Delsarte–Yudin bounds for 40 particles on a circle with the double-Gaussian potential exp(−1.5r²) − 0.5 exp(−4.5r²)

N = 40 classical particles lie on the unit circle in ℝ², and r is the chord between two. The energy E sums exp(−1.5r²) − 0.5 exp(−4.5r²) over all 780 pairs, and E₀ is its minimum. Particles may coincide.

Bounds are rounded outwards (lower ones down, upper ones up). Gaps and the slack on the trial come from the printed bounds.

Write exp(−1.5r²) − 0.5 exp(−4.5r²) as f(t), with t = x·y = 1 − r²/2. For a pair at the angle θ put P_k(t) = cos kθ. By the addition theorem, each structure factor S_k = 1 + (1/20) Σ_pairs P_k(t) is a sum of squares. For h = Σ c_k P_k,
E = 800 c₀ − 20 h(1) + Σ_pairs (f − h) + 20 Σ_(k≥1) c_k S_k,
so E₀ ≥ 800 c₀ − 20 h(1) if h ≤ f and c₁, c₂, … ≥ 0. Numerically f = 0.176 + 0.266 P₁ + 0.117 P₂ + 0.0158 P₃ − 0.0210 P₄ − 0.0232 P₅ − 0.0155 P₆ + … The negative P₄ term rules out h = f.

Linear programs find h, and interval arithmetic proves h ≤ f. The dual optimum (uncertified) gives a particle w partners at each contact point t, and its first negative S_k shows the least degree worth trying next.
degree | t (w) with w ≥ 0.01 | f(t) | lower bound | next S_k ≤ −0.002 (k ≤ 40) | seconds
1 | −0.026 (39) | 0.046 | 35.9 | S₂ = −38 | 0.05
2 | −1 (12.5), 0.339 (22.6), 1 (3.9) | 0.002, 0.136, 0.5 | 100.95 | S₃ = −27 | 0.02
3 | −0.898 (12.9), 0.128 (17.8), 1 (8.3) | 0.003, 0.073, 0.5 | 109.870 | S₆ = −15 | 0.04
6 | −1 (6.3), −0.763 (7), 0.13 (17.4), 1 (8.4) | 0.002, 0.005, 0.073, 0.5 | 110.043 | S₇ = −12 | 0.05
8 | −0.96 (10.3), −0.45 (3.7), 0.13 (16.5), 1 (8.4) | 0.003, 0.013, 0.073, 0.5 | 110.203 | S₁₀ = −4.5 | 0.06
11 | −0.962 (9.9), −0.74 (1.1), −0.396 (3.4), 0.14 (16.2), 1 (8.4) | 0.003, 0.005, 0.015, 0.076, 0.5 | 110.219 | S₁₂ = −2.4 | 0.06
15 | −0.968 (9.2), −0.873 (1.2), −0.565 (1.4), −0.334 (2.7), 0.134 (16.1), 1 (8.4) | 0.003, 0.004, 0.009, 0.018, 0.074, 0.5 | 110.223 | S₁₆ = −4.9 | 0.08
20 | −1 (0.36), …, −0.383 (3), −0.158 (0.45), 0.13 (16.1), 1 (8.5) | 0.002, …, 0.016, 0.031, 0.073, 0.5 | 110.225 | S₂₃ = −1.9 | 0.1
40 | −1 (0.11), …, −0.2 (0.22), −0.009 (0.27), 0.129 (16), 1 (8.5) | 0.002, …, 0.027, 0.048, 0.073, 0.5 | 110.225 | – | 0.2

The best of 300 descents puts the particles on 4 sites, to within r = 0.02: 4 sites holding 10. Pairs of sites lie at t = −1 (×2), 0 (×4). Its S_k start 0, 0, 0, 40, 0, 0. Its verified energy gives 110.225 ≤ E₀ ≤ 110.386. Random positions average 136.91, so the correlation energy (the amount that the upper bound saves) is 26.52. Relative to the correlation energy, the gap is 281% at degree 1, 36% at 2, 1.9% at 3, 1.3% at 6, 0.69% at 8, 0.63% at 11, 0.61% at 15, 0.61% at 20 and 0.61% at 40.

A short certificate is exactly
h = 0.150249 + 0.22577 P₁ + 0.09916 P₂ + 0.02203 P₃ + 0.00177 P₆ + 0.00102 P₇,
with h ≤ f proved on 13 subintervals. It has h(1) = 0.499999 against f(1) = 0.5, so E₀ ≥ 110.199. Its slack on the trial is 0.187. From unrounded values, the S_k supply under 0.1% of that. The table shares out the rest, assigning the trial's pairs to the nearest local minimum of f − h.
t | P₁, P₂, P₃, P₆, P₇ | f | h | pairs | share of slack
−0.961 | −0.961, 0.847, −0.667, −0.11, 0.381 | 0.002786 | 0.002776 | 200 | 12.8%
−0.451 | −0.451, −0.593, 0.986, 0.945, −0.133 | 0.012867 | 0.012864 | 0 | 0%
0.13 | 0.13, −0.966, −0.381, −0.709, −0.791 | 0.073336 | 0.073330 | 400 | 87.1%
1 | 1, 1, 1, 1, 1 | 0.500000 | 0.499999 | 180 | 0.1%

The same h gives E₀ ≥ 0.0751245N² − 0.2499995N for every N.
N | lower | trial's sites × occupancy | upper
38 | 98.97 | 3×8 + 2×7 | 100.14
39 | 104.514 | 3×10 + 1×9 | 104.841
40 | 110.199 | 4×10 | 110.386
41 | 116.034 | 1×11 + 3×10 | 116.382
42 | 122.019 | 2×11 + 2×10 | 122.426

Must particles come close? If all pairs have r ≥ r₀, h ≤ f is only needed there, and degree 40 gives E ≥ 110.312 for r₀ = 0.02 and E ≥ 111.258 for r₀ = 0.05. The last exceeds the upper bound, so every ground state has a pair with r < 0.05.